The ground-state spin of Cr₆V as a ring of 7

Sites 1…6 are Cr³⁺ (s = 3/2); site 7 is V⁴⁺ (s = 1/2). H = Σ J Sᵢ·Sⱼ over 7 bonds (model values, cm⁻¹):
J = 12 on 1–2, 2–3, 3–4, 4–5, 5–6
J = 2 on 1–7, 6–7
Without diagonalizing, which total spin from 1/2 to 19/2 has the least energy E(S)? M is the total Sᶻ.

Bounds are rounded outwards (lower ones down, upper ones up) unless marked “about”. Differences and the percentage come from the printed bounds.

Lieb–Mattis fails on the loop 1–2–3–4–5–6–7–1, with its 7 antiferromagnetic bonds. A best collinear state turns 2, 4, 6 down and frustrates 1–7, for an energy −138 + 2×1.5 = −135 and |M| = 1/2.

S(A) sums the spins on the sites A, and a ⊗ b → c gives the sizes of two spins and of their sum. In a coupled state Sᵢ acts as gᵢS(A) (projection theorem), with g = 1 at first. Joining A to B adds the energy K times the product S(A)·S(B), where K = Σ J gᵢgⱼ over the bonds between them:
  Align S(1,3) to 3: g = 1/2.
  Align S(4,6) to 3: g = 1/2.
  S(1,3) with S₂, 3 ⊗ 3/2 → 3/2: product (3.75 − 12 − 3.75)/2 = −6, K = 2×12×(1/2) = 12, energy −72; g scales by (12 − 6)/3.75 = 8/5 and −3/5.
  S(1,2,3) with S₅, 3/2 ⊗ 3/2 → 3: product (12 − 3.75 − 3.75)/2 = 2.25, K = 0, energy 0; g scales by 1/2 and 1/2.
  S(1,2,3,5) with S(4,6), 3 ⊗ 3 → 0: product (0 − 12 − 12)/2 = −12, K = 12×(2/5)×(1/2) + 2×12×(1/2)×(1/2) = 8.4, energy −100.8.
So min E ≤ −72 − 100.8 = −172.8, with S = 1/2 carried by S₇. A matrix-product state certifies E(1/2) ≤ −177.21. Any sector with a lower bound above that is out.

Split H − 31.5M into solvable pieces, whose minima add up to a lower bound. M′ is a piece's own M:
  5 S₁·S₂ − 10M′ is least at 3/2 ⊗ 3/2 → 1: 5×(−2.75) − 10×1 = −23.75; likewise S₅·S₆
  2 S₁·S₇ − 4M′ is least at 3/2 ⊗ 1/2 → 1: 2×(−1.25) − 4×1 = −6.5; likewise S₆·S₇
  4 S₂·S₃ − 4M′ is least at 3/2 ⊗ 3/2 → 0: 4×(−3.75) − 4×0 = −15; likewise S₄·S₅
  10 S₃·S₄ − 10M′ is least at 3/2 ⊗ 3/2 → 0: 10×(−3.75) − 10×0 = −37.5
  7 S₂·S(1,3) − 17.5M′ is least at 3/2 ⊗ 3 → 3/2: 7×(−6) − 17.5×(3/2) = −68.25; likewise S₅·S(4,6)
  S₃·S(2,4) is least at 3/2 ⊗ 3 → 3/2: −6; likewise S₄·S(3,5)
Bonds in several pieces get their full J: 7 + 5 = 12 on 1–2; 7 + 4 + 1 = 12 on 2–3; 10 + 2×1 = 12 on 3–4 (and bonds equivalent by symmetry). The pieces' fields total 17.5 + 10 + 4 = 31.5 on 1…6; 2×4 = 8 on 7. The field missing on single spins costs at most 23.5×(1/2) = 11.75. The sum is −2×23.75 − 2×6.5 − 2×15 − 37.5 − 2×68.25 − 2×6 − 11.75 = −288.25, so at M = S, E(S) ≥ −288.25 + 31.5S. That reaches −177.21 at S ≈ 3.53, and excludes S ≥ 9/2.

A moment bound minimizes ⟨H⟩ requiring only ⟨O†O⟩ ≥ 0 for spin polynomials O of a given degree (at degree 3, scalars and vectors on connected sites), and that S² acts as S(S+1) in the moments used. Optimality adds two facts about a sector's lowest state: ⟨[H, Sᵢ·Sⱼ×Sₖ]⟩ = 0, and ⟨[O, [H, O]]⟩ ≥ 0 for O = Σ c Sᵢ·Sⱼ. Certified bounds on E(S) (costs are for S = 1/2), with a dash where one wasn't run:
S | multiplets | degree 1 (12 moments, <0.1 s) ≥ | degree 2 (123, 0.1 s) ≥ | + optimality (123, 0.3 s) ≥ | + degree 3 (315, 0.6 s) ≥ | trial ≤
1/2 | 124 | −225.25 | −177.81 | −177.55 | −177.27 | −177.21
3/2 | 210 | −221.09 | −173.61 | −173.31 | −172.77 | −172.59
5/2 | 240 | −212.41 | −164.01 | – | – | –
7/2 | 216 | −198.10 | −145.96 | – | – | –
The spins not listed are already excluded.

Degree 1 removes none; degree 2 removes S = 3/2, 5/2 and 7/2. E(1/2) is enclosed to 0.06 cm⁻¹ (0.034% of 177.21). So the ground state has S = 1/2, as the collinear state suggests. The lowest level of another spin lies between −172.77 + 177.21 = 4.44 and −172.59 + 177.27 = 4.68 cm⁻¹ higher. In H − hM, no higher spin crosses before h = 4.44 cm⁻¹, about 4.8 T at g = 2 (0.9337 cm⁻¹ per tesla).

Uncertified, symmetrized ⟨Sᵢ·Sⱼ⟩ at S = 1/2 in the last relaxation (trial state in brackets), for one bond of each symmetry class: −3.23 (−3.23) on 1–2, −0.07 (−0.06) on 1–7, −2.65 (−2.65) on 2–3, −2.99 (−2.99) on 3–4.